The best order of 7 unequal line charges in a linear harmonic trap

7 classical particles move on the x axis: 1 of kind A (charge q = 1, trap energy x²), 1 of kind B (charge q = 2, trap energy 0.5x²), 3 of kind C (charge q = 2, trap energy x²) and 2 of kind D (charge q = 3, trap energy 1.5x²). A pair at distance r adds −qq′ ln r. Find the order in the ground state, and enclose its energy E₀.

Bounds, including the cost of other orders, are rounded outwards (lower ones down, upper ones up), and the closest rival's energy down and its slack up. Percentages come from the printed bounds.

Clusters first. Write each trap energy as kx²/2. The k total 15, so Lagrange's identity bounds the trap energy below by Σ_pairs kk′r²/30, and each pair can be minimized alone.
pair | number | energy | best r | minimum
AB | 1 | (1/15)r² − 2 ln r | 3.873 | −1.7081
AC | 3 | (2/15)r² − 2 ln r | 2.739 | −1.0149
AD | 2 | (1/5)r² − 3 ln r | 2.739 | −1.5224
BC | 3 | (1/15)r² − 4 ln r | 5.477 | −4.8024
BD | 2 | (1/10)r² − 6 ln r | 5.477 | −7.2036
CC | 3 | (2/15)r² − 4 ln r | 3.873 | −3.4161
CD | 6 | (1/5)r² − 6 ln r | 3.873 | −5.1242
DD | 1 | (3/10)r² − 9 ln r | 3.873 | −7.6862
So E₀ ≥ −85.30. The sum of a triple's three such pair energies has the minimum (certified as below) BAC −7.456 (×3), BAD −10.346 (×2), CAC −5.210 (×3), CAD −7.354 (×6), DAD −10.325 (×1), BCC −12.210 (×3), BDC −16.152 (×6), BDD −20.799 (×1), CCC −8.862 (×1), CDC −11.960 (×6), CDD −15.636 (×3). Each pair lies in 5 triples, and dividing the total by 5 gives E₀ ≥ −79.01. The 35 clusters of 4, divided by 10, give −73.15. The 21 clusters of 5, divided by 10, give −69.33.

In a fixed order each pair energy is convex in x′ − x, so it lies above its tangent at trial positions, a constant force qq′/r. The particles then decouple. With G the net force on one from the others, minimizing kx²/2 − Gx gives E ≥ E_trial − Σ (kx − G)²/(2k) for that whole order. Take BCDADCC at −5.37, −2.9, −1.32, −0.15, 0.97, 2.43, 3.83. For each later particle, a row gives the distance, the pair energy and the force on that particle.
B₁ | 2.47, −3.6169, 1.61943 | 4.05, −8.3923, 1.48148 | 5.22, −3.305, 0.38314 | 6.34, −11.0813, 0.94637 | 7.8, −8.2165, 0.51282 | 9.2, −8.8768, 0.43478
C₂ | 1.58, −2.7445, 3.79747 | 2.75, −2.0232, 0.72727 | 3.87, −8.1195, 1.55039 | 5.33, −6.6934, 0.75047 | 6.73, −7.6263, 0.59435
D₃ | 1.17, −0.471, 2.5641 | 2.29, −7.457, 3.93013 | 3.75, −7.9305, 1.6 | 5.15, −9.834, 1.16505
A₄ | 1.12, −0.34, 2.67857 | 2.58, −1.8956, 0.77519 | 3.98, −2.7626, 0.50251
D₅ | 1.46, −2.2706, 4.10959 | 2.86, −6.3049, 2.0979
C₆ | 1.4, −1.3459, 2.85714
particle | G | kx | slack
B₁ | −5.37802 | −5.37 | 3.2×10⁻⁵
C₂ | −5.80052 | −5.8 | 6.8×10⁻⁸
D₃ | −3.98033 | −3.96 | 6.9×10⁻⁵
A₄ | −0.28176 | −0.3 | 8.3×10⁻⁵
D₅ | 2.89797 | 2.91 | 2.4×10⁻⁵
C₆ | 4.89093 | 4.86 | 0.00024
C₇ | 7.65173 | 7.66 | 1.7×10⁻⁵
The rows' pair energies sum to −43.4888 − 27.2069 − 25.6925 − 4.9982 − 8.5755 − 1.3459, and the trap adds 47.4497. The minimum for BCDADCC is therefore in [−63.8586, −63.8580].

trial for BCDADCC | lower | upper | gap/(Σ_pairs qq′)
equal spacing 1.5 from −4.9, matched to the equilibrium | −69.3 | −61.1 | 8.6%
equilibrium rounded to 0.1 | −63.904 | −63.838 | 0.069%
equilibrium rounded to 0.01 | −63.85856 | −63.85809 | 0.00049%
equilibrium rounded to 0.001 | −63.8582060 | −63.8582042 | 1.9×10⁻⁶%
Here Σ_pairs qq′ = 95. Measured from the final upper bound, the cluster bounds leave 23%, 16%, 9.8% and 5.8%.

The closest rival, BCDACDC, taken at −5.37, −2.9, −1.33, −0.17, 0.72, 2.15, 3.81, has the unbalanced forces −0.01, −0.024, 0.03, 0.001, 0.006, −0.003, −0.009, so it can't go below its energy less its slack, −63.757 − 0.001 = −63.758. Certifying all 210 orders (up to reflection) at their equilibria, in interval arithmetic, took 0.3 s. The table has the lowest 14 and the highest two.
rank | order | spacings | E, at least
1 | BCDADCC | 2.47, 1.58, 1.17, 1.12, 1.46, 1.40 | −63.8582048
2 | BCDACDC | 2.47, 1.58, 1.16, 0.89, 1.43, 1.66 | −63.757
3 | BDCADCC | 2.79, 1.51, 0.94, 1.10, 1.46, 1.39 | −63.670
4 | BCCADDC | 2.46, 1.32, 1.01, 1.05, 1.68, 1.66 | −63.621
5 | BDDACCC | 2.80, 1.76, 1.09, 0.94, 1.22, 1.39 | −63.605
6 | BDCACDC | 2.79, 1.50, 0.92, 0.88, 1.42, 1.66 | −63.563
7 | BCDACCD | 2.47, 1.57, 1.16, 0.88, 1.18, 1.56 | −63.516
8 | BCCDADC | 2.45, 1.31, 1.41, 1.03, 1.29, 1.68 | −63.462
9 | BCCCADD | 2.44, 1.30, 1.17, 0.86, 1.18, 1.85 | −63.444
10 | BCCADCD | 2.46, 1.32, 1.01, 1.04, 1.42, 1.57 | −63.394
11 | BCDCADC | 2.46, 1.56, 1.39, 0.81, 1.27, 1.68 | −63.373
12 | BDCACCD | 2.78, 1.50, 0.92, 0.87, 1.18, 1.56 | −63.321
13 | BCCACDD | 2.45, 1.32, 0.99, 0.83, 1.39, 1.83 | −63.298
14 | BCCDACD | 2.45, 1.31, 1.41, 1.02, 1.04, 1.59 | −63.235
209 | ACCCBDD | 0.60, 1.09, 1.10, 1.13, 1.31, 1.78 | −46.11
210 | ACDBCCD | 0.60, 1.32, 1.30, 1.12, 1.15, 1.53 | −46.10
The first equilibrium's energy is at most −63.8582047. So −63.8582048 ≤ E₀ ≤ −63.8582047, and the ground state is BCDADCC. Any inequivalent order costs at least 0.10 more, about 0.11% of Σ_pairs qq′.